Temple and Lehmann bounds for a Navarro–Frenk–White halo in the s wave

In the continuum in three dimensions, H = −½∇² + V(r) (ħ = 1, unit mass), with V(r) = −10 ln(1 + r)/r. Bound the lowest level E with ℓ = 0, using N-term polynomials in r times r e^(−1.25r) or in r² times r e^(−0.6r²) as reduced radial functions. Errors are relative to the binding energy.

Bounds are rounded outwards (lower ones down, upper ones up), and Temple's parameter ρ is rounded down. Errors and the gap come from the printed numbers.

Temple's bound, E ≥ ⟨H⟩ − σ²/(ρ − ⟨H⟩) with σ² = ⟨H²⟩ − ⟨H⟩², follows from (H − E)(H − ρ) ≥ 0. It needs a ρ above ⟨H⟩ and no higher than the rest of this sector's spectrum. Interval arithmetic shows V ≥ −4.146 − 0.01715472/sinh²(0.57r) − 4.168158345 sech²(0.57r). That Pöschl–Teller potential, a constant plus ½[α²s(s − 1)/sinh²(αr) − α²b(b + 1) sech²(αr)] with α = 0.57, s = 0.88 and b = 4.59, adds ½[−α²(b − s − 2n)²] to that constant for n nodes. It therefore has its second level at −4.146 + ½[−(0.57·1.71)²] ≈ −4.621, so take ρ = −4.63. For reference, node counting gives −6.1256571 < E < −6.1256570. The tables give the N-term Ritz upper bound, that state's variance and Temple bound, and Lehmann's lower bound. Brackets give errors from the middle of the node count's interval.

For u = r e^(−1.25r), Hu/u = 1.25/r − 0.78125 − 10 ln(1 + r)/r. ⟨1/r⟩ = 5/4 = 1.25 and ⟨ln(1 + r)/r⟩ ≈ 0.680889, so ⟨H⟩ ≈ −6.02764. The square is 1.5625/r² − 1.953125/r + 0.6103515625 + 100 ln²(1 + r)/r² − 25 ln(1 + r)/r² + 15.625 ln(1 + r)/r, so ⟨H²⟩ ≈ 4.883 − 2.441 + 0.610 + 47.589 − 23.713 + 10.639 ≈ 37.567 and σ² ≈ 1.235. Temple subtracts 1.235/1.398 ≈ 0.8834.
With u normalized and ru added, the matrices of 1, H and H² are S ≈ [[1, 1.2], [1.2, 1.92]], H ≈ [[−6.02764, −7.11979], [−7.11979, −10.4336]] and G ≈ [[37.5671, 41.6719], [41.6719, 58.7532]]. From the unrounded entries, Ritz's equation is λ² + 10.2482λ + 25.4132 ≈ 0. Lehmann's bound, the best Temple bound in the span, is the root below ρ of det(G − ρH − λ(H − ρS)), here λ² − 7.92998λ − 87.2269 ≈ 0.
N | Ritz | its σ² | its Temple bound | Lehmann
1 | −6.027 (1.6%) | 1.235 | −6.92 (13%) | −6.92 (13%)
2 | −6.042 (1.4%) | 1.85 | −7.36 (20%) | −6.182 (0.92%)
3 | −6.090 (0.58%) | 0.530 | −6.46 (5.5%) | −6.142 (0.27%)
4 | −6.1202 (0.089%) | 0.0390 | −6.147 (0.35%) | −6.1310 (0.087%)
6 | −6.12534 (0.0052%) | 0.0249 | −6.142 (0.27%) | −6.1282 (0.042%)
8 | −6.125590 (0.0011%) | 0.00345 | −6.1279 (0.037%) | −6.12599 (0.0054%)
At N = 8 (1 s), the Ritz state's innermost 1% of probability carries 85% of σ², and its outermost 1% carries 4%. The node count's ρ = −4.52 would take Lehmann's bound to −6.12595 (0.0048%).

For u = r e^(−0.6r²), Hu/u = 1.8 − 0.72r² − 10 ln(1 + r)/r. ⟨r²⟩ = 5/4 = 1.25 and ⟨ln(1 + r)/r⟩ ≈ 0.6998235, so ⟨H⟩ ≈ −6.098235. The square is 3.24 − 2.592r² + 0.5184r⁴ + 100 ln²(1 + r)/r² − 36 ln(1 + r)/r + 14.4r ln(1 + r), so ⟨H²⟩ ≈ 3.24000 − 3.24000 + 1.35000 + 49.67079 − 25.19365 + 11.49181 ≈ 37.31895 and σ² ≈ 0.13048. Temple subtracts 0.13048/1.4682 ≈ 0.08887.
Adding r²u gives S ≈ [[1, 1.25], [1.25, 2.60417]], H ≈ [[−6.09824, −7.60542], [−7.60542, −13.8558]] and G ≈ [[37.319, 46.5203], [46.5203, 76.781]]. From the unrounded entries, Ritz's equation is λ² + 10.2941λ + 25.5872 ≈ 0. Lehmann's is λ² + 9.38171λ + 19.7707 ≈ 0.
N | Ritz | its σ² | its Temple bound | Lehmann
1 | −6.0982 (0.45%) | 0.1305 | −6.188 (1.0%) | −6.188 (1.0%)
2 | −6.0983 (0.45%) | 0.129 | −6.187 (1.0%) | −6.186 (0.99%)
3 | −6.1218 (0.063%) | 0.0388 | −6.148 (0.36%) | −6.145 (0.32%)
4 | −6.1227 (0.048%) | 0.0310 | −6.144 (0.30%) | −6.143 (0.28%)
6 | −6.12497 (0.011%) | 0.01201 | −6.1331 (0.12%) | −6.1326 (0.11%)
8 | −6.12540 (0.0042%) | 0.00601 | −6.1295 (0.063%) | −6.1293 (0.059%)
At N = 8 (1.2 s), the Ritz state's innermost 1% of probability carries 39% of σ², and its outermost 1% carries 6%.

With ρ = −4.63, the tables give at best −6.12599 ≤ E ≤ −6.125590, a gap of 0.0065%.